Bounds from concavity in the spinless t–V model on the comb at n = 1/2

Spinless fermions move on an infinite one-dimensional lattice with sites A and B in each cell. Each cell's bonds, with the far end's cell offset in brackets, are of two types:
  α (backbone): A–A(1), with t = 1, V = −1
  β (teeth): A–B, with t = 0.7, V = −0.7
Coordination numbers are 3 for A, and 1 for B.

  H = Σ_bonds [−t T_ij + V q_i q_j],

with T_ij = c†_i c_j + h.c. and q_i = n_i − ½. There are n = 1/2 fermions per site, or 1 per cell, and e is the ground-state energy per site. Let x = 0.7 be the hopping on the β bonds. What do energy bounds at other values of x prove about w = ⟨∂H/∂x⟩ per site, in any ground state at x = 0.7?

Bounds on e and w are rounded outwards (lower ones down, upper ones up). Gaps come from the printed numbers.

Here w = −0.5⟨T_ij on β bonds⟩, averaged over equivalent terms. The ground state at x = 0.7 is a trial state at any other x, so e(x) ≤ e(0.7) + (x − 0.7)w. A lower bound at a larger x therefore limits w from below, and one at a smaller x from above.

Lower bounds come from Anderson's argument. In a symmetry-averaged state equivalent terms have equal means, so one cell of H has the same mean as any cluster operator h with the same total coefficient for each type of term. That mean is at least the lowest level of h over all particle numbers. The coefficients are optimized on the sites A0 A1 B1 A2 B2 A3, and then on A0 B0 A1 B1 A2 B2 A3 B3 A4 B4 A5 B5 A6, in 3 s a point. Sites are named by position, so B1 is site B of cell 1. Upper bounds are from matrix-product states of bond dimension up to 56. The gap between the two is given relative to the energy that the upper bound gains over uncorrelated sites, filled at random. These have energy 0.

At x = 0.7, with sites numbered from 1 as listed, the coefficients on six sites round to
  h = −0.54(T_12 + T_46)/2 − 0.46 T_24 − 0.7(T_23 + T_45)/2 − 0.65(q_1 q_2 + q_4 q_6)/2 − 0.35 q_2 q_4 − 0.7(q_2 q_3 + q_4 q_5)/2.
With 0, 1, 2, … fermions the lowest levels are about −0.43, −0.76, −0.865, −0.865, −0.865, −0.76, −0.43. The proved minimum gives e ≥ −0.8646/2 = −0.4323.

At x = 1.4, the coefficients on six sites round to
  h = −0.5(T_12 + T_46)/2 − 0.5 T_24 − 1.4(T_23 + T_45)/2 − 0.52(q_1 q_2 + q_4 q_6)/2 − 0.48 q_2 q_4 − 0.7(q_2 q_3 + q_4 q_5)/2.
The levels are about −0.43, −1.06, −1.415, −1.414, −1.415, −1.06, −0.43. The proved minimum gives e ≥ −1.4153/2 ≥ −0.7077.

The table's other lower bounds, including all those on 13 sites, come from separate certificates that are not shown. Unless stated otherwise, what follows uses the better lower bound in each row.
x | lower bound, 6 sites | lower bound, 13 sites | upper bound | gap
0 | −0.3050 | −0.2915 | – | –
0.175 | −0.3139 | −0.3005 | – | –
0.35 | −0.3396 | −0.3281 | −0.3234 | 1.5%
0.525 | −0.3800 | −0.3717 | – | –
0.7 | −0.4323 | −0.4264 | −0.4238 | 0.61%
1.05 | −0.5608 | −0.5576 | – | –
1.4 | −0.7077 | −0.7059 | −0.7050 | 0.13%
2.1 | −1.0269 | −1.0262 | – | –
2.8 | −1.3609 | −1.3606 | – | –

The chords from x = 0.7 are:
  to 0: w ≤ (−0.4238 + 0.2915)/0.7 ≤ −0.189
  to 0.175: w ≤ (−0.4238 + 0.3005)/0.525 ≤ −0.234
  to 0.35: w ≤ (−0.4238 + 0.3281)/0.35 ≤ −0.273
  to 0.525: w ≤ (−0.4238 + 0.3717)/0.175 ≤ −0.297
  to 1.05: w ≥ (−0.5576 + 0.4238)/0.35 ≥ −0.383
  to 1.4: w ≥ (−0.7059 + 0.4238)/0.7 ≥ −0.403
  to 2.1: w ≥ (−1.0262 + 0.4238)/1.4 ≥ −0.431
  to 2.8: w ≥ (−1.3606 + 0.4238)/2.1 ≥ −0.447
So −0.383 ≤ w ≤ −0.297, from x = 1.05 and 0.525. The trial state has −0.342 (uncertified). With six sites the range is −0.392 to −0.250.

At x = 0.35 the best chords go to 0.525 and 0.175: w ≥ (−0.3717 + 0.3234)/0.175 ≥ −0.276 and w ≤ (−0.3234 + 0.3005)/0.175 ≤ −0.130, against −0.218 in the trial state.
At x = 1.4 the best chords go to 2.1 and 1.05: w ≥ (−1.0262 + 0.7050)/0.7 ≥ −0.459 and w ≤ (−0.7050 + 0.5576)/0.35 ≤ −0.421, against −0.441 in the trial state.
Thus w falls by at least 0.145 from x = 0.35 to 1.4. Concavity also fills in the table: e(0.875) is at least the average of −0.4264 and −0.5576, so at least −0.4920, and at most −0.4238 + 0.175 × (−0.297) ≤ −0.4757.